Superlattice of three kinds of layer, with ε₁, ε₂, ε₃, ε₄, ε₅, ε₆, ε₇, ε₈ and ε₉

An infinite stack has layers of kinds A, B and C. A bracket is 1 if the layers that end at i match it, forwards or backwards, and 0 otherwise, where a dot matches any layer. The energy is the sum over i of w = ε₁[B] + ε₂[C] + ε₃[AB] + ε₄[AC] + ε₅[BC] + ε₆[A.B] + ε₇[A.C] + ε₈[ABA] + ε₉[BAC]. Bound the least energy per layer, E₀, over all sequences, for (ε₁, ε₂, ε₃, ε₄, ε₅, ε₆, ε₇, ε₈, ε₉) = (−4, 8, −5, −8, 2, 3, −1, 4, −4), (−2, −1, 1, −1, −2, −2, −2, 2, 2) and (1, 3, 1, 3, 2, −2, −2, −1, −2).

A sequence is a walk v → v′ on 9 states, the last two symbols, and w(x) is the cost of appending x. For any function u, u(v′) − u(v) telescopes, so E₀ ≥ min [w + u(v′) − u(v)] over all steps. Any cycle's mean cost is an upper bound, and the best u reaches the minimum mean cycle.

For (−4, 8, −5, −8, 2, 3, −1, 4, −4), no step is cheaper than appending B to CA, so E₀ ≥ −4 − 5 − 4 = −13. Howard's policy iteration chooses one step p from each state, at first the cheapest. It keeps the best cycle, reroutes the states that miss it, and solves u(v) = w − (cycle mean) + u(v′) along p. The next round takes the steps of least w + u(v′). The table gives each round's p, after rerouting, and its u.

v | w(A) | w(B) | w(C) | p₁ | u₁ | p₂ | u₂
AA | 0 | −6 | −1 | B | −1 | C | −5/2
AB | −1 | −1 | 9 | A | 0 | A | 0
AC | −8 | 1 | 7 | A | −11 | A | −8
BA | 3 | −9 | −4 | B | −4 | C | −11/2
BB | −2 | −4 | 10 | A | −1 | A | −1
BC | −5 | −2 | 8 | A | −8 | A | −5
CA | −1 | −13 | 0 | B | −8 | B | −13/2
CB | −6 | −4 | 10 | A | −5 | A | −5
CC | −9 | −2 | 8 | A | −12 | A | −9

Gaps are relative to the full range of the energy per layer, from the minimum to the maximum mean cycle, 29/2.
Round 1: repeating (AB) gives E₀ ≤ −5. A worst step, AA → AC, gives E₀ ≥ −1 − 11 + 1 = −11, a gap of 41%.
Round 2: repeating (ACAB) gives E₀ ≤ −13/2. Take u = u₂. Then no excess Δ = w + u(v′) − u(v) + 13/2 is negative:

v | u | Δ(A) | Δ(B) | Δ(C)
AA | −5/2 | 13/2 | 3 | 0
AB | 0 | 0 | 9/2 | 21/2
AC | −8 | 0 | 21/2 | 25/2
BA | −11/2 | 25/2 | 3 | 0
BB | −1 | 0 | 5/2 | 25/2
BC | −5 | 0 | 9/2 | 21/2
CA | −13/2 | 19/2 | 0 | 5
CB | −5 | 0 | 13/2 | 33/2
CC | −9 | 0 | 17/2 | 29/2

Δ vanishes along AC → CA → AB → BA → AC, which repeats (ABAC), so E₀ = (ε₁ + ε₂ + 2ε₃ + 2ε₄ + ε₈ + 2ε₉)/4 = −13/2. No other cycle ties. A cheapest fault, …(ABAC) ABABAC (ABAC)…, pays 3 on BA → AB. Now vary ε₆ alone. As E₀ is concave, certificates at the crossings and limits (not shown) prove the whole table.

a ground state | E₀ | range
(AABB) | (2ε₆ − 9)/2 | ε₆ ≤ −9/2
(ABB) | (2ε₆ − 18)/3 | −9/2 ≤ ε₆ ≤ −3
(ABBAC) | (2ε₆ − 34)/5 | −3 ≤ ε₆ ≤ 3/4
(ABAC) | −13/2 | ε₆ ≥ 3/4

For (−2, −1, 1, −1, −2, −2, −2, 2, 2), no step is cheaper than appending B to AC, so E₀ ≥ −2 − 2 − 2 = −6.

v | w(A) | w(B) | w(C) | p₁ | u₁ | p₂ | u₂
AA | 0 | −3 | −4 | C | −5/2 | C | 0
AB | 3 | −4 | −5 | C | −3/2 | C | 4/5
AC | −1 | −6 | −3 | B | −2 | B | 2/5
BA | −2 | −1 | 0 | A | −1 | A | 8/5
BB | −1 | −2 | −3 | C | 1/2 | C | 14/5
BC | −3 | −4 | −1 | B | 0 | A | 11/5
CA | −2 | 1 | −2 | A | −1 | A | 8/5
CB | −1 | −2 | −3 | C | 1/2 | C | 14/5
CC | −3 | −4 | −1 | B | 0 | A | 11/5

Gaps are relative to the full range, 23/5.
Round 1: repeating (BC) gives E₀ ≤ −7/2. A worst step, BC → CA, gives E₀ ≥ −3 − 1 = −4, a gap of 11%.
Round 2: repeating (CBCAA) gives E₀ ≤ −18/5. Take u = u₂. Then no excess Δ = w + u(v′) − u(v) + 18/5 is negative:

v | u | Δ(A) | Δ(B) | Δ(C)
AA | 0 | 18/5 | 7/5 | 0
AB | 4/5 | 37/5 | 8/5 | 0
AC | 2/5 | 19/5 | 0 | 12/5
BA | 8/5 | 0 | 9/5 | 12/5
BB | 14/5 | 7/5 | 8/5 | 0
BC | 11/5 | 0 | 1/5 | 13/5
CA | 8/5 | 0 | 19/5 | 2/5
CB | 14/5 | 7/5 | 8/5 | 0
CC | 11/5 | 0 | 1/5 | 13/5

Δ vanishes along BC → CA → AA → AC → CB → BC, which repeats (AACBC), so E₀ = (ε₁ + 2ε₂ + 2ε₄ + 2ε₅ + 2ε₆ + 2ε₇)/5 = −18/5. No other cycle ties. A cheapest fault, …(AACBC) BC (AACBC)…, pays 1/5 on BC → CB. Now vary ε₃ alone.

a ground state | E₀ | range
(AB) | ε₃ | ε₃ ≤ −8
(ABB) | (2ε₃ − 8)/3 | −8 ≤ ε₃ ≤ −7/2
(ABCB) | (2ε₃ − 13)/4 | −7/2 ≤ ε₃ ≤ −3/2
(AABCB) | (2ε₃ − 17)/5 | −3/2 ≤ ε₃ ≤ −2/3
(AABC) | (ε₃ − 14)/4 | −2/3 ≤ ε₃ ≤ −2/5
(AACBC) | −18/5 | ε₃ ≥ −2/5

For (1, 3, 1, 3, 2, −2, −2, −1, −2), no step is cheaper than appending A to BA, so E₀ ≥ −2.

v | w(A) | w(B) | w(C) | p₁ | u₁ | p₂ | u₂ | p₃ | u₃
AA | 0 | 0 | 4 | A | 0 | B | 0 | B | 0
AB | 0 | −1 | 3 | B | −4 | B | −1 | B | −1
AC | 3 | 1 | 1 | B | −2 | B | 1 | B | 1
BA | −2 | 2 | 4 | A | −2 | A | −1 | A | −1
BB | −1 | 1 | 5 | A | −3 | A | −1 | A | −1
BC | 1 | 3 | 3 | A | −1 | A | 2 | A | 1
CA | −2 | 0 | 6 | A | −2 | B | 0 | A | −1
CB | −1 | 1 | 5 | A | −3 | A | −1 | A | −1
CC | 1 | 3 | 3 | A | −1 | A | 2 | A | 1

Gaps are relative to the full range, 11/2.
Round 1: repeating (A) gives E₀ ≤ 0. The worst step, AA → AB, gives E₀ ≥ −4, a gap of 73%.
Round 2: repeating (BBAA) gives E₀ ≤ −1. The worst step, CA → AA, gives E₀ ≥ −2, a gap of 18%.
Round 3: repeating (BBAA) gives E₀ ≤ −1. Take u = u₃. Then no excess Δ = w + u(v′) − u(v) + 1 is negative:

v | u | Δ(A) | Δ(B) | Δ(C)
AA | 0 | 1 | 0 | 6
AB | −1 | 1 | 0 | 6
AC | 1 | 2 | 0 | 2
BA | −1 | 0 | 3 | 7
BB | −1 | 0 | 2 | 8
BC | 1 | 0 | 2 | 4
CA | −1 | 0 | 1 | 9
CB | −1 | 0 | 2 | 8
CC | 1 | 0 | 2 | 4

Δ vanishes along BB → BA → AA → AB → BB, which repeats (AABB), so E₀ = (ε₁ + ε₃ + 2ε₆)/2 = −1. No other cycle ties. A cheapest fault, …(AABB) AAABB (AABB)…, pays 1 on AA → AA. Now vary ε₃ alone.

a ground state | E₀ | range
(AB) | ε₃ | ε₃ ≤ −4
(AAB) | (2ε₃ − 4)/3 | −4 ≤ ε₃ ≤ −1
(AABB) | (ε₃ − 3)/2 | −1 ≤ ε₃ ≤ 3
(A) | 0 | ε₃ ≥ 3